Rydberg blockade on a 20-site patch of the honeycomb lattice, at detuning Δ = 0.5

20 atoms sit on a triangular grid of spacing 1 (dots are empty):
 .   .   .   1   .   .
   .   .   2   .   .   .
 .   3   .   4   .   .
   .   5   6   .   .   .
 7   8   .   9  10   .
   .  11  12   .  13  14
 .   .   .  15  16   .
   .   .  17   .  18   .
 .   .   .  19   .   .
   .   .  20   .   .   .
A radius of 2.3 blockades 67 pairs. No such pair may be doubly excited. In units of half the Rabi frequency, H = −Σ σˣᵢ − Δk on the allowed configurations, where k counts excited atoms and Δ = 0.5. Bound the lowest energy E₀.

Bounds, including those on Hψ/ψ, ⟨k⟩ and the cliques' levels, are rounded outwards (lower ones down, upper ones up). Widths come from the printed bounds.

Keeping the blockade only inside the cliques {1,2,4}, {3,7}, {5,6,8,9,11,12}, {10,13,14}, {15…19}, {20} enlarges the space, which can only lower the energy. Each clique is then a superatom whose drive grows as √size, with lowest level −(0.5 + √(0.25 + 4×6))/2 > −2.713, −(0.5 + √(0.25 + 4×5))/2 = −2.5, −(0.5 + √(0.25 + 4×3))/2 = −2, −(0.5 + √(0.25 + 4×2))/2 > −1.687 and −(0.5 + √(0.25 + 4×1))/2 > −1.281, so E₀ ≥ −2.713 − 2.5 − 2×2 − 1.687 − 1.281 = −12.181.

Off-diagonal elements are ≤ 0, so E₀ ≥ min Hψ/ψ for any ψ > 0 (Barta). The N(k) configurations with k excitations leave at most F(k) atoms free to be excited. Take ψ = 0.61ᵏ. Then Hψ/ψ (last column) is lowest for an excited set that leaves the most free:
k | N | such a set | its free atoms | F | −k/0.61 − 0.5k − 0.61F ≥
0 | 1 | {} | {1…20} | 20 | −12.2
1 | 20 | {1} | {3,5…20} | 17 | −12.51
2 | 123 | {1,20} | {3,5…16,18} | 14 | −12.82
3 | 284 | {1,3,20} | {9…16,18} | 9 | −11.91
4 | 249 | {1,3,11,20} | {10,13,14,16,18} | 5 | −11.61
5 | 62 | {1,3,10,11,18} | {20} | 1 | −11.31
6 | 2 | {1,3,10,11,18,20} | {} | 0 | −12.84
So this ψ gives E₀ ≥ −12.84. From above, ψ = 0.55ᵏ weights the rows by N×0.3025ᵏ ≈ 1, 6.05, 11.3, 7.86, 2.08, 0.157, 0.00153. The unrounded weights give ⟨k⟩ ≥ 2.1569, so E₀ ≤ −(0.5 + 2/0.55)⟨k⟩ ≤ −8.92.

Now let ψ be any function of k. Barta gives E₀ ≥ −12.04 if every ratio r(k) = ψ(k+1)/ψ(k) has F(k)r(k) ≤ 12.04 − 0.5k − k/r(k−1). Rounding each down:
  r(0) = 12.04/20 → 0.602
  r(1) = (12.04 − 0.5 − 1/0.602)/17 → 0.581
  r(2) = (12.04 − 1 − 2/0.581)/14 → 0.542
  r(3) = (12.04 − 1.5 − 3/0.542)/9 → 0.556
  r(4) = (12.04 − 2 − 4/0.556)/5 → 0.569
  r(5) = (12.04 − 2.5 − 5/0.569)/1 → 0.752
and finally 12.04 − 3 − 6/0.752 ≈ 1.1 ≥ 0. This is a tridiagonal eigenproblem with squared off-diagonals (k+1)F(k) = 20, 34, 42, 36, 25, 6. Rayleigh's upper bound replaces F(k) by its mean (k+1)N(k+1)/N(k), giving 20, 2²×123/20 ≈ 24.6, 3²×284/123 ≈ 20.8, 4²×249/284 ≈ 14.0, 5²×62/249 ≈ 6.22, 6²×2/62 ≈ 1.16.

Or each excited atom brings its own factor:
atoms | neighbours | factor | true occupation ≈
1, 20 | 1: {2,4} | 0.9 | 0.41
7, 14 | 7: {3,5,8,11} | 0.81 | 0.26
2, 19 | 2: {1,3,4,5,6} | 0.5 | 0.09
3, 18 | 3: {2,4…8} | 0.66 | 0.13
4, 17 | 4: {1,2,3,5,6,9,10} | 0.5 | 0.05
8, 13 | 8: {3,5,6,7,9,11,12} | 0.38 | 0.06
10, 11 | 10: {4,6,9,12…16} | 0.66 | 0.08
5, 16 | 5: {2,3,4,6,7,8,9,11,12} | 0.28 | 0.03
6, 15 | 6: {2,3,4,5,8…12} | 0.55 | 0.08
9, 12 | 9: {4,5,6,8,10,11,12,13,15,16} | 0.42 | 0.07
Of the 741 configurations, none is worse than the first of these three:
  {1,5,16,20} excited, none free: −2 − 2/0.9 − 2/0.28 ≥ −11.366
  {2,7,9,14,17} excited, none free: −2.5 − 2/0.5 − 2/0.81 − 1/0.42 ≥ −11.351
  {2,7,9,14,19} excited, none free: −2.5 − 2/0.5 − 2/0.81 − 1/0.42 ≥ −11.351
So E₀ ≥ −11.366, against −12.84 with one factor.

Barta's and Rayleigh's bounds, each optimized separately, with parameters counted after symmetry and widths relative to the 6.4281 that driving provably gains below −3:
  ψ(k), from the two tridiagonal eigenvalues (6 parameters): [−12.0303, −8.9795], 47%
  a factor per excited atom (10 parameters): [−11.3168, −9.3573], 30%
  × a function of k (15 parameters): [−10.5303, −9.3726], 18%
  × a factor per free atom (24 parameters): [−9.6605, −9.4237], 3.7%
  × pair factors at distance 2 in the blockade graph (56 parameters, 0.2 s): [−9.5534, −9.4249], 2.0%
  eigenvector (all 741 configurations): [−9.4282, −9.4281]

Elsewhere ψ(k) gives [−4.29, −3.73] at Δ = −4, [−10.64, −7.96] at Δ = 0, [−17.16, −13.46] at Δ = 2 and [−120.31, −120.05] at Δ = 20. For large Δ the ends approach −6Δ − 6/Δ and −6Δ − 1.16/Δ.